Quantum Max Cut on a tube of 3 stacked pentagons, with weights

On 15 qubits, hᵢⱼ = (1 − SWAPᵢⱼ)/2 projects on a singlet. Bound the top eigenvalue λ of Σ w hᵢⱼ over the 25 edges:
w = 2 on 1–6, 2–7, 3–8, 4–9, 5–10, 6–11, 7–12, 8–13, 9–14, 10–15
w = 1 on 1–2, 1–5, 2–3, 3–4, 4–5, 6–7, 6–10, 7–8, 8–9, 9–10, 11–12, 11–15, 12–13, 13–14, 14–15

Bounds are rounded outwards (lower ones down, upper ones up). Percentages come from the printed bounds, and the share of λ that the matching achieves is rounded down.

Any state's score bounds λ from below. A maximum cut, {1,3,5,7,9,11,13,15} | {2,4,6,8,10,12,14}, misses 1–5, 6–10, 11–15, and scores 32/2 as a product state. Singlets on the matching 1–2, 3–4, 6–11, 7–12, 8–13, 9–14, 10–15 leave 1/4 on the other edges, and score 12 + 23/4 = 17.75.

From above, a star of d edges has Σh ≤ (d+1)/2, so the positive parts of 2⟨h⟩ − 1 form a fractional matching. Its dual, yᵢ + yⱼ ≥ w with y = 3/2 on {6…10} and 1/2 on {1…5,11…15}, gives λ ≤ (35 + 12.5)/2 = 23.75.

Squares of Hermitian operators are nonnegative, and expand by h² = h and {hᵢⱼ, hᵢₖ} = (hᵢⱼ + hᵢₖ − hⱼₖ)/2. Images are under the 20 symmetries generated by (2 5)(3 4)(7 10)(8 9)(12 15)(13 14), (1 2 3 4 5)(6 7 8 9 10)(11 12 13 14 15) and (1 11)(2 12)(3 13)(4 14)(5 15).
  (2 − (h₁,₂ + h₁,₅ + h₁,₆))² = 4 − 2(h₁,₂ + h₁,₅ + h₁,₆) − 0.5(h₂,₅ + h₂,₆ + h₅,₆), weight 58, 10 images
  (4 − 2(h₁,₆ + h₆,₁₁) − (h₆,₇ + h₆,₁₀))² = 16 − 8(h₁,₆ + h₆,₁₁) − 4.5(h₆,₇ + h₆,₁₀) − (h₁,₇ + h₁,₁₀ + h₇,₁₁ + h₁₀,₁₁) − 2h₁,₁₁ − 0.5h₇,₁₀, weight 5, 5 images
  (7 − 4(h₁,₆ + h₆,₁₁) − (h₆,₇ + h₆,₁₀))² = 49 − 28(h₁,₆ + h₆,₁₁) − 8.5(h₆,₇ + h₆,₁₀) − 2(h₁,₇ + h₁,₁₀ + h₇,₁₁ + h₁₀,₁₁) − 8h₁,₁₁ − 0.5h₇,₁₀, weight 11, 5 images
The weighted sum is ≥ 0, with constant 10×58×4 + 5×5×16 + 5×11×49 = 5415. Dropping non-edges, each coefficient of −h should reach 232w:
  10 edges like 1–2: 2×58×2 = 232
  10 edges like 1–6: 58×2 + 5×8 + 11×28 = 464
  6–7, 6–10, 7–8, 8–9, 9–10: 2×5×4.5 + 2×11×8.5 = 232
So λ ≤ 5415/232 < 23.3406.

Diagonalization certifies 21.5144 ≤ λ ≤ 21.5145. Measured from the lower end, the stars are 10% off and these squares 8.5%. At level k of a hierarchy, a semidefinite program finds the best sum of squares of degree-k polynomials in Paulis or swaps:
  Pauli level 1 (10 moments): λ ≤ 32.8515, 53% off
  swap level 1 (251 moments, 0.2 s): λ ≤ 22.2819, 3.6% off
  Pauli level 2 (251 moments, 0.5 s): λ ≤ 21.9476, 2.0% off

Uncertified ⟨h⟩ at swap level 1 (in brackets, one of several top eigenstates, symmetrized), for one edge of each symmetry class: 0.58 (0.52) on 1–2, 0.71 (0.71) on 1–6, 0.44 (0.43) on 6–7. The relaxation puts 31.851 on the 105 pairs within {1…15}, where a total spin ≥ 1/2 allows (15 − 1)(15 + 3)/8 = 31.5. That constraint alone gives 22.0941, closing 24% of the gap.

Total spin 15/2 scores 0. For each lower total spin S, the top eigenvalue, and its bound from swap level 1 with ⟨hS²⟩ = S(S+1)⟨h⟩ imposed:
  S = 13/2, irrep [14,1], dimension 15 − 1 = 14: x/2 ≈ 4.809, where x² − 17x + 71 = 0; bound 5.011
  S = 11/2, irrep [13,2], dimension 105 − 15 = 90: 9.237; bound 9.853
  S = 9/2, irrep [12,3], dimension 455 − 105 = 350: 12.993; bound 14.081
  S = 7/2, irrep [11,4], dimension 1365 − 455 = 910: 16.156; bound 17.399
  S = 5/2, irrep [10,5], dimension 3003 − 1365 = 1638: 19.026; bound 19.654
  S = 3/2, irrep [9,6], dimension 5005 − 3003 = 2002: 20.431; bound 21.189
  S = 1/2, irrep [8,7], dimension 6435 − 5005 = 1430: 21.514; bound 22.094
Only S = 1/2 has a bound reaching λ.

By the printed squares alone, the matching achieves 17.75/23.3406 ≥ 76.0% of λ. With an integral matching the star formula would read (35 + 12)/2 = 23.5, and the squares prove that too.